9 to 20 fermions held together by a Gaussian well in one dimension

N identical fermions move in the one-dimensional continuum at zero total momentum, with H = Σpᵢ²/2m + Σv(rᵢⱼ) over all pairs and v(r) = −20 exp(−r²). Units are ħ = m = 1. They have three spin states. Bound the bottom E of the spectrum when these hold 3 + 3 + 3, 4 + 4 + 3, 4 + 4 + 4 or 7 + 7 + 6 particles.

Bounds are rounded outwards (lower ones down, upper ones up), with each boson energy in the summary rounded up. Gaps come from the printed numbers.

Pairs. At zero total momentum H is the sum over pairs of ap² + v with a = 2/N (Hall–Post), so an even pair is above that operator's lowest even level, and an odd pair above its lowest odd one (0 if there is none). Even pairs outnumber odd ones by at most Σ(column − row) over the Young diagram whose columns are the spin populations.
Stars. H is also half the sum, over each choice of a central particle, of the others moving independently around it in ap² + v with a = 1/(N − 1) (Lévy-Leblond). They must fill its levels by Pauli's rule. Let Fₙ be the sum of the lowest n, and F′ₙ the same for particles that must vanish at the centre, which see each odd level twice. A spin state with n particles then contributes [(N − n)Fₙ + nF′ₙ₋₁]/2.
Upper bounds come from determinants of oscillator orbitals, the lowest being exp(−r²/2s). With Q quanta, their internal kinetic energy is (Q + (1/2)(N − 1))/2s, and their potential energy is a sum of Talmi integrals Iₖ, the means of v in the densities r²ᵏ exp(−r²/2s). As v is concave in r², any tangent α + λr² lies above it, and that solvable problem bounds E from the same side (envelope theory).

N = 3 + 3 + 3. At a = 2/9 the even and odd levels are at least −17.98 and −14.11. The diagram gives 0, so at least 18 of the 36 pairs are odd, and E ≥ 18 × (−17.98) + 18 × (−14.11) ≥ −577.7. At a = 1/8 the lowest states are at or above −18.47, −15.50, −12.73 and −10.17, so E ≥ 9 F₃ + 4.5 F′₂ = 9 × (−46.70) + 4.5 × (−31.00) ≥ −559.8. The determinant has Q = 9 and ⟨H⟩ = 6.5/s + (963/64)I₀ + (225/16)I₁ − (27/32)I₂ + (45/16)I₃ + (315/64)I₄. At s = 0.0661, I₀, I₁, … ≈ −18.796, −16.601, −14.663, −12.951, −11.439, so ⟨H⟩ ≈ 98.34 − 596.63 and E ≤ −498.2. The tangent at r = 0.434 has α ≈ −19.687 and λ ≈ 16.566, so E ≤ 36α + 13√(18λ) ≤ −484.2.

N = 4 + 4 + 3. At a = 2/11 the even and odd levels are at least −18.17 and −14.63. The diagram gives −5, so at least 30 of the 55 pairs are odd, and E ≥ 25 × (−18.17) + 30 × (−14.63) ≥ −893.2. At a = 1/10 the lowest states are at or above −18.63, −15.95, −13.44, −11.08 and −8.90, so E ≥ 7 F₄ + 4 F′₃ + 4 F₃ + 1.5 F′₂ = 7 × (−59.10) + 4 × (−42.98) + 4 × (−48.02) + 1.5 × (−31.90) ≥ −825.6. The determinant has Q = 15 and ⟨H⟩ = 10/s + ⟨V⟩. At s = 0.0618, ⟨H⟩ ≈ 161.8 − 890.0 and E ≤ −728.2. The tangent at r = 0.461 has α ≈ −19.6075 and λ ≈ 16.1709, so E ≤ 55α + 20√(22λ) ≤ −701.1.

N = 4 + 4 + 4. At a = 1/6 the even and odd levels are at least −18.24 and −14.85. The diagram gives −6, so at least 36 of the 66 pairs are odd, and E ≥ 30 × (−18.24) + 36 × (−14.85) ≥ −1082. At a = 1/11 the lowest states are at or above −18.69, −16.13, −13.72, −11.45 and −9.34, so E ≥ 12 F₄ + 6 F′₃ = 12 × (−59.99) + 6 × (−43.71) ≥ −983. The determinant has Q = 18 and ⟨H⟩ = 11.75/s + ⟨V⟩. At s = 0.0596, ⟨H⟩ ≈ 197 − 1062 and E ≤ −865. The tangent at r = 0.466 has α ≈ −19.591 and λ ≈ 16.096, so E ≤ 66α + 23.5√(24λ) ≤ −831.

N = 7 + 7 + 6. At a = 1/10 the even and odd levels are at least −18.63 and −15.95. The diagram gives −38, so at least 114 of the 190 pairs are odd, and E ≥ 76 × (−18.63) + 114 × (−15.95) ≥ −3235. At a = 1/19 the lowest states are at or above −19.00, −17.03, −15.14, −13.33, −11.61, −9.98, −8.45 and −7.01, so E ≥ 13 F₇ + 7 F′₆ + 7 F₆ + 3 F′₅ = 13 × (−94.54) + 7 × (−80.68) + 7 × (−86.09) + 3 × (−70.70) ≥ −2609. The determinant has Q = 57 and ⟨H⟩ = 33.25/s + ⟨V⟩. At s = 0.0508, ⟨H⟩ ≈ 655 − 2858 and E ≤ −2203. The tangent at r = 0.534 has α ≈ −19.326 and λ ≈ 15.038, so E ≤ 190α + 66.5√(40λ) ≤ −2040.

Summary. The first bound puts every pair in the even level. The gap is between the best lower bound and the upper one, relative to the size of the lower bound.
N | no Pauli rule | parity | stars | upper bound | gap
3 + 3 + 3 | −647.3 | −577.7 | −559.8 | −498.2 | 11% (stars)
4 + 4 + 3 | −999.4 | −893.2 | −825.6 | −728.2 | 12% (stars)
4 + 4 + 4 | −1204 | −1082 | −983 | −865 | 12% (stars)
7 + 7 + 6 | −3540 | −3235 | −2609 | −2203 | 16% (stars)
Subtracting the energy of a Gaussian state of as many bosons proves that antisymmetry costs at least −559.8 + 647.0 = 87.2 for N = 9, −825.6 + 998.8 = 173.2 for N = 11, −983 + 1203 = 220 for N = 12 and −2609 + 3538 = 929 for N = 20.